Moment hierarchy for the spin-1/2 Heisenberg model on the stacked martini lattice, J = (1, 1, 1, 1)

Spins 1/2 sit on the infinite stacked martini lattice (identical layers directly above each other). Its 3D cell has four sites (A1 to A3, B), and B(0,−1,0) is B shifted by (0,−1,0) cells. Each cell's ten bonds form four symmetry classes:
class 1, J₁ = 1: A1–A2, A1–A3, A2–A3 (in a layer, making triangles)
class 2, J₂ = 1: A1–B(0,−1,0), A2–B(−1,0,0), A3–B (in a layer, making three-arm stars)
class 3, J₃ = 1: A1–A1(0,0,1), A2–A2(0,0,1), A3–A3(0,0,1) (between layers, making chains)
class 4, J₄ = 1: B–B(0,0,1) (between layers, making chains)
H = Σ J Sᵢ·Sⱼ counts each bond once, with ħ = 1. Bound the ground-state energy per site, e.

Bounds and proved ranges are rounded outwards (lower ends down, upper ends up). Gaps and percentages come from the printed numbers.

Let c₁, c₂, c₃, c₄ be the means of ⟨S·S⟩ over each class. Then e = 0.75 c₁ + 0.75 c₂ + 0.75 c₃ + 0.25 c₄. Adding angular momenta shows 2c₁ + c₂ + 2c₃ ≥ −7/4 on a five-arm star (A1, A2, A3, A1(0,0,1), A1(0,0,−1), B(0,−1,0)) and 3c₂ + 2c₄ ≥ −7/4 on a five-arm star (B, A3, A1(0,1,0), A2(1,0,0), B(0,0,1), B(0,0,−1)). Multiplying by 0.375 and 0.125 and summing gives e ≥ −0.8750.

Any state bounds e from above. These repeat a unit along the given cell vectors, perhaps with commuting or disjoint gates on top, so that interval arithmetic can evaluate them on the infinite lattice.
optimized unit | repeated by | e ≤
16 unentangled spins | (1,0,1) (1,−2,1) (0,0,2) | −0.5206
16 spins with 40 commuting gates exp(−iθSᶻSᶻ), one a bond, in local axes | (1,0,1) (1,−2,1) (0,0,2) | −0.6585
one 16-site cluster | (1,0,0) (0,1,1) (0,0,4) | −0.6253
one 16-site cluster joined by four 4-site gates | (1,0,0) (0,1,1) (0,0,4) | −0.6703

The matrix ⟨P†Q⟩ over any list of operators is positive semidefinite in every state. A ground state averaged over symmetries keeps its energy, so entries can be equated under translations and 12 point operations, and many vanish or coincide by spin symmetries and time reversal. Optimizing over the remaining entries, or moments, is a semidefinite program, whose dual certificate is verified in interval arithmetic. Lists are centred on A1 and B, with 1 included, and reach is the sum of an operator's sites' distances from the centre, in bonds. For example, with A1, A2, B(0,−1,0) as sites 0 to 2, the matrix's real part, summed over components, includes
P \ Q | S₀ | S₁ | S₂ | iS₀×S₁ | iS₀×S₂
S₀ | 3/4 | c₁ | c₂ | −c₁ | −c₂
S₁ | c₁ | 3/4 | ⟨S₁·S₂⟩ | c₁ | 0
S₂ | c₂ | ⟨S₁·S₂⟩ | 3/4 | 0 | c₂
iS₀×S₁ | −c₁ | c₁ | 0 | 3/8 − (1/2)c₁ | (1/2)⟨S₁·S₂⟩
iS₀×S₂ | −c₂ | 0 | c₂ | (1/2)⟨S₁·S₂⟩ | 3/8 − (1/2)c₂

rung | operators added (how many at each centre) | moments | e ≥ | relative gap to −0.6703 | uncertified c₁, c₂, c₃, c₄ | seconds
1 | Sᵢ to reach 1 (6+6) | 10 | −1.5938 | 138% | −0.38, −0.75, −0.75, −0.75 | <0.1
2 | Sᵢ to reach 3 (42+46) | 78 | −1.5938 | 138% | −0.38, −0.75, −0.75, −0.75 | <0.1
3 | Sᵢ·Sⱼ on bonds to reach 4 (26+28) | 144 | −1.0616 | 58% | −0.24, −0.50, −0.52, −0.47 | <0.1
4 | Sᵢ×Sⱼ on bonds to reach 5 (64+72) | 535 | −0.7562 | 13% | −0.20, −0.33, −0.36, −0.32 | 0.4
5 | rank-2 SᵢSⱼ on bonds to reach 4 (26+28) | 535 | −0.7562 | 13% | −0.20, −0.33, −0.36, −0.32 | 0.6
6 | products of spins two steps apart to reach 3 (81+72) | 1271 | −0.7451 | 11% | −0.20, −0.33, −0.36, −0.32 | 2
7 | three-spin products to reach 2 (40+40) | 1388 | −0.7388 | 10% | −0.18, −0.33, −0.36, −0.32 | 3
8 | Sᵢ to reach 5 (153+161); Sᵢ×Sⱼ on bonds to reach 6 (68+78); three-spin products to reach 4 (160+144) | 4376 | −0.7314 | 9.1% | −0.18, −0.33, −0.36, −0.32 | 42
Rank 2 is the symmetric traceless part of the tensor product, and pairs two steps apart get all three products. Three-spin products live on connected triples, as Sᵢ(Sⱼ·Sₖ) and Sᵢ·(Sⱼ×Sₖ). The levels of a two-arm star require 2c₃ ≥ −1, but rungs 1, 2 and 3 have −1.50, −1.50 and −1.04. Rung 4 has −0.72.

Starting from rung 7's −0.7388, each group of operators is either dropped or extended by one shell, and the extensions' gains were used to choose rung 8:
operators | e ≥ if dropped | next reach (how many) | moments | e ≥ if extended
Sᵢ | −0.7592 | 4 (86+90) | 1939 | −0.7371
Sᵢ·Sⱼ on bonds | −0.7389 | 5 (64+72) | 1694 | −0.7387
Sᵢ×Sⱼ on bonds | −0.7577 | 6 (68+78) | 1456 | −0.7388
rank-2 SᵢSⱼ on bonds | −0.7388 | 5 (64+72) | 1694 | −0.7388
products of spins two steps apart | −0.7451 | 4 (261+285) | 3176 | −0.7367
three-spin products | −0.7451 | 3 (112+120) | 1670 | −0.7345
Dropping Sᵢ costs most, 0.0204 or 30% of that rung's gap. Of the extensions that were run, that of three-spin products gains most, 0.0043 or 6.3% of that rung's gap. Adding Sᵢ·Sⱼ on bonds gained 0.5322 at first, but only 0.0001 of that is lost by dropping them now.

Rung 8 raises the −0.8750 worked out above to −0.7314, with a separate certificate that isn't printed. So −0.7314 ≤ e ≤ −0.6703, which is 0.1497 to 0.2108 below the unentangled state's −0.5206. Diagonalizing 16 sites with periods (1,0,1) (1,−1,−1) (0,1,−2) gives an uncertified −0.7262. Minimizing and maximizing a mean under rung 7 and e ≤ −0.6703 bounds it too.
symmetry-averaged mean | rung 8, uncertified | best trial state | proved range
c₁ | −0.181 | −0.154 | −0.248 to −0.044
c₂ | −0.328 | −0.288 | −0.415 to −0.143
c₃ | −0.362 | −0.347 | not run
c₄ | −0.315 | −0.314 | −0.451 to −0.038
S·S on A1–B(0,−1,1) (2 steps) | 0.204 | not run | ≥ 0.068
S·S on A1–A2(0,0,1) (2 steps) | 0.114 | not run | 0.009 to 0.145
S·S on A1–A3(0,−1,1) (3 steps) | −0.183 | not run | −0.323 to 0.096
S·S on A1–B(0,0,1) (3 steps) | −0.096 | not run | not run
S·S on A1–A2(1,0,1) (4 steps) | 0.086 | not run | not run

At other values of J₂, rung 7 and a state with commuting gates, its repeating unit and angles chosen afresh for each row, give these bounds, beside the rung's uncertified means:
J₂ | e ≥ | e ≤ | relative gap | c₁ | c₂ | c₃ | c₄ | S·S on A1–B(0,−1,1)
0.25 | −0.5901 | −0.5176 | 14% | −0.20 | −0.17 | −0.40 | −0.44 | 0.15
0.5 | −0.6291 | −0.5572 | 13% | −0.19 | −0.24 | −0.39 | −0.40 | 0.19
0.75 | −0.6799 | −0.6048 | 12% | −0.19 | −0.30 | −0.38 | −0.36 | 0.20
1.25 | −0.8030 | −0.7169 | 12% | −0.18 | −0.35 | −0.35 | −0.28 | 0.21
1.5 | −0.8707 | −0.7788 | 12% | −0.18 | −0.37 | −0.34 | −0.25 | 0.20
2 | −1.0125 | −0.9097 | 11% | −0.17 | −0.39 | −0.33 | −0.21 | 0.20